Critical couplings of the Woods–Saxon well of radius 12, from Birman–Schwinger traces

In the continuum in three dimensions, H = −∇² − g v(r) (ħ = 1, mass ½), with v(r) = 1/(1 + e^(r − 12)). Bound states with ℓ = 0 appear at couplings g₁ < g₂ < …. Bound the first two from the sums Tₙ = Σⱼ gⱼ⁻ⁿ, then repeat for ℓ = 1 and for ℓ = 2.

Bounds are rounded outwards (lower ones down, upper ones up). Percentages come from the printed numbers.

At zero energy the radial function is f, with f″ + 2f′/r = −g v f and f(0) = 1. It decays when the Jost function D(g) = f(∞) vanishes. Expanding f = Σ(−g)ⁿfₙ gives f₀ = 1 and fₙ₊₁(r) = ∫₀^r s v(s) [1 − s/r] fₙ(s) ds, and these nested integrals were enclosed with piecewise Taylor polynomials in 0.7 s. With D = Σ(−g)ⁿdₙ:

d₁ = ∫ r v dr ≈ 73.64493
d₂ ≈ 958.7263, d₃ ≈ 5144.442, d₄ ≈ 15071.53, d₅ ≈ 27839.16

Decimals are shown rounded, and later steps use unrounded values. D is the determinant Π(1 − g/gⱼ) of a positive kernel, so T₁ = d₁, T₂ = d₁T₁ − 2d₂, and so on by Newton's identities:

T₂ ≈ 5423.5754 − 1917.4526 ≈ 3506.1228
T₃ ≈ 258208.16 − 70605.329 + 15433.326 ≈ 203036.16
T₄ ≈ 1.4952583×10⁷ − 3361412.1 + 378862.06 − 60286.114 ≈ 1.1909747×10⁷
T₅ ≈ 6.9950266×10⁸

Positivity means Tₙ^(−1/n) < g₁ < Tₙ₋₁/Tₙ. By Bonferroni's inequalities, the first zero of D cut off at order n is a lower bound for odd n and an upper one for even n. A validated node count gives 0.0170233058 < g₁ < 0.0170233059, and brackets give each printed bound's relative error, from the middle of that interval.

n | Tₙ^(−1/n) | Tₙ₋₁/Tₙ | zero at order n
1 | 0.0135 (21%) | none | 0.0135 (21%)
2 | 0.01688 (0.84%) | 0.0211 (24%) | 0.01763 (3.6%)
3 | 0.0170140 (0.055%) | 0.01727 (1.4%) | 0.016996 (0.16%)
4 | 0.01702254 (0.0045%) | 0.017048 (0.15%) | 0.01702417 (0.0051%)
5 | 0.017023236 (0.00041%) | 0.0170261 (0.016%) | 0.017023287 (0.00011%)

Four traces also define a 2×2 Ritz problem, (T₁ − gT₂)(T₃ − gT₄) = (T₂ − gT₃)², or g² − 0.3097806g + 0.004986717 = 0. Its roots G₁ ≈ 0.0170343 and G₂ ≈ 0.29275 give g₁ ≤ 0.017035, 2.1 times closer than T₃/T₄, and g₂ ≤ 0.293. Taking G₂⁻⁴ ≈ 136 out of T₄ gives g₁ ≥ 0.01702258, barely above 0.01702254. Taking G₁⁻² ≈ 3446.3 out of T₂ gives g₂ ≥ 0.129, which is 13% below the node count's g₂ ≈ 0.14775.

For ℓ = 1, the kernel is [1 − (s/r)³]/3:
d₁ = ∫ r v dr/3 ≈ 24.54831
d₂ ≈ 189.7723, d₃ ≈ 718.7791, d₄ ≈ 1618.686
T₂ ≈ 602.6195 − 379.5445 ≈ 223.0750
T₃ ≈ 5476.113 − 4658.588 + 2156.337 ≈ 2973.862
T₄ ≈ 73003.30 − 42333.44 + 17644.81 − 6474.746 ≈ 41839.92
Then g² − 0.7428905g + 0.04747091 = 0, so 0.069922 ≤ g₁ ≤ 0.07062 and, from T₂, 0.210 ≤ g₂ ≤ 0.673.

For ℓ = 2, the kernel is [1 − (s/r)⁵]/5:
d₁ = ∫ r v dr/5 ≈ 14.72899
d₂ ≈ 80.73344, d₃ ≈ 235.6217, d₄ ≈ 429.9309
T₂ ≈ 216.94302 − 161.46689 ≈ 55.47613
T₃ ≈ 817.10708 − 1189.12174 + 706.86520 ≈ 334.8505
T₄ ≈ 4932.009 − 4478.779 + 3470.469 − 1719.724 ≈ 2203.975
Then g² − 1.369015g + 0.1828239 = 0, so 0.14595 ≤ g₁ ≤ 0.1500 and, from T₂, 0.301 ≤ g₂ ≤ 1.220.

In these two cases node counts give g₁ ≈ 0.070007 and 0.14660, and g₂ ≈ 0.26681 and 0.40911, so g₂/g₁ goes from 8.68 to 3.81 and 2.79. Bargmann's 1/T₁ now falls short of g₁ by 42% and 54%, and T₂^(−1/2) by 4.4% and 8.4%. These intervals don't order the second ℓ = 0 level and the first ℓ = 2 level, which the node count puts at g ≈ 0.14775 and 0.14660.